Temple's bound for LiH₄⁶⁺ as a piece of the face-centred cubic lattice

Nuclei 1–5, of charges 1, 1, 3, 1, 1, are fixed at (0,1,0), (1,0,0), (1,2,0), (2,0,1) and (3,1,1), in units of 1/√2. An electron in ℝ³, at distances r₁, …, r₅ from them, has H = −½Δ − 1/r₁ − 1/r₂ − 3/r₃ − 1/r₄ − 1/r₅ in atomic units. We enclose its ground energy E from a trial function's mean ⟨H⟩ and variance σ².

Bounds are rounded outwards (lower ones down, upper ones up), and gaps come from the printed numbers. Each basis's ⟨H⟩ and Eckart's numerator are rounded up, and ρ and Eckart's denominator down.

The point group is C₁, and no two sites are equivalent. The distances, which the sums use unrounded, are
site | to 1 | to 2 | to 3 | to 4 | to 5 | others' charge/distance, summed | ⟨H⟩ in its 1s orbital
1 | 0 | 1 | 1 | 1.73 | 2.24 | 5.02 | −4.38
2 | 1 | 0 | 1.41 | 1 | 1.73 | 4.70 | −4.31
3 | 1 | 1.41 | 0 | 1.73 | 1.73 | 2.86 | −7.35
4 | 1.73 | 1 | 1.73 | 0 | 1 | 4.31 | −4.07
5 | 2.24 | 1.73 | 1.73 | 1 | 0 | 3.76 | −3.77

If ρ is at most the next level, then ⟨(H−E)(H−ρ)⟩ ≥ 0, so E ≥ ⟨H⟩ − σ²/(ρ − ⟨H⟩) once ⟨H⟩ < ρ. Birman–Schwinger with N Sturmian shells on each of the 5 sites and a bounded tail certifies these floors under the first three levels:
N | lowest | second | third | time
2 | −9.48 | −5.65 | −5.07 | 60 ms
4 | −7.87 | −5.00 | −4.27 | 0.1 s
6 | −7.60 | −4.91 | −4.21 | 0.5 s
8 | −7.52 | −4.88 | −4.20 | 7.1 s
9 | −7.493 | −4.874 | −4.195 | 6.0 s
So take ρ = −4.88.

As a first trial function u, add up
e^(−8r₁²);
3e^(−r₃²) + 10e^(−8r₃²).
With T = −½Δ and V = T − H, normalized u has ⟨T⟩ = 4.18, ⟨V⟩ = 11.26, ‖Tu‖² = 58.9, 2⟨Tu,Vu⟩ = 168.9 and ⟨V²⟩ = 187.9. So ⟨H⟩ is in [−7.08, −7.07] and σ² = ‖Hu‖² − ⟨H⟩² ≈ 58.9 − 168.9 + 187.9 − 50.1, from unrounded integrals, is at most 27.9, which gives E ≥ −7.08 − 27.9/2.19 ≥ −19.9.

Now give each site Gaussians with exponents 0.2×2.5ʲ, j = 0–31 for s, 1–10 for p, 1–6 for d and 2–4 for f; the interval integrals take 16 s. Temple uses the Ritz vector, and Lehmann's bound is Temple's maximized over the basis, which grows in j or in angular momentum, whichever gives the smaller σ². The split is the percentage of σ² within 0.04 of a site, from 0.04 to 0.4, and beyond 0.4 (uncertified).
basis | size | ⟨H⟩ | σ² ≤ | split | Temple | Lehmann | its gap/(−E)
s, j≤3 | 20 | −6.975 | 19.6 | 38/53/9 | −16.34 | −11.20 | 57%
s, j≤6 | 35 | −7.383 | 15.1 | 85/13/2 | −13.42 | −9.88 | 34%
s, j≤10 | 55 | −7.396 | 3.24 | 91/3/6 | −8.69 | −8.39 | 13%
s, j≤15 | 80 | −7.396 | 0.576 | 54/11/35 | −7.63 | −7.61 | 2.9%
s, j≤20 | 105 | −7.3965 | 0.298 | 12/21/67 | −7.515 | −7.482 | 1.1%
sp, j≤20 | 255 | −7.4353 | 0.0497 | 64/7/29 | −7.455 | −7.454 | 0.25%
sp, j≤25 | 280 | −7.43537 | 0.0217 | 17/15/68 | −7.4439 | −7.4419 | 0.088%
spd, j≤25 | 430 | −7.43649 | 0.00479 | 67/7/26 | −7.4384 | −7.4382 | 0.023%
spd, j≤31 | 460 | −7.436498 | 0.00186 | 14/19/67 | −7.43723 | −7.43706 | 0.0076%
spdf, j≤31 | 565 | −7.436546 | 0.000526 | 40/16/44 | −7.43676 | −7.43673 | 0.0025%
In the last row Temple's bound is 0.000526/2.56 ≈ 0.00021 under ⟨H⟩, and beats the Sturmian floor −7.493.

Raising the top exponent from 1907 to 186265 divides σ² by 5.6 and lifts Temple's bound by 1.1, while the unrounded ⟨H⟩ moves by 6×10⁻⁵. A missing cusp costs variance in proportion to (charge × ψ)² at the site. The best ψ has |ψ| = 0.32 at {1}, |ψ| = 0.14 at {2}, |ψ| = 2.9 at {3}, |ψ| = 0.059 at {4} and |ψ| = 0.039 at {5}, which, counting every site, predicts shares of <1%, <1%, 100%, <1% and <1%; within 0.04 of the sites, the row s, j≤10 has <1%, <1%, 100%, <1% and <1%. In the row s, j≤6, Lehmann's vector cuts Temple's error, measured from −7.436546, 2.4-fold although only 45% of it is the wanted state; 47% is the last row's second Ritz state, at −4.86.

Leaving out some of the 565 functions moves the two unrounded bounds as follows:
left out | ⟨H⟩ rises by | Lehmann falls by
j>10 | 5.8×10⁻⁵ | 0.25
exponents up to 0.5 | 0.00024 | 0.00059
p | 0.0025 | 0.0088
d | 0.00061 | 0.0029
f | 4.8×10⁻⁵ | 0.00033
those on {1} | 0.0023 | 0.011
those on {2} | 0.00041 | 0.00094
those on {3} | 0.74 | 0.50
those on {4} | 7.7×10⁻⁵ | 0.00022
those on {5} | 4.3×10⁻⁵ | 0.00023

With ρ = −5.65 from N = 2, Temple's last gap would be 0.00029 in place of 0.00021. Lehmann's method with two levels under ρ = −4.2 gives E ≥ −7.43669. Its floor for the second level, with the second Ritz value, puts that level in [−4.85628, −4.85592], which is [2.58026, 2.58077] above E. By Eckart's inequality, at most (⟨H⟩ − E)/(ρ − E) ≤ 0.00015/2.55 ≤ 5.9×10⁻⁵ of the last Ritz vector's squared norm lies outside the true state. Altogether −7.43669 ≤ E ≤ −7.436546.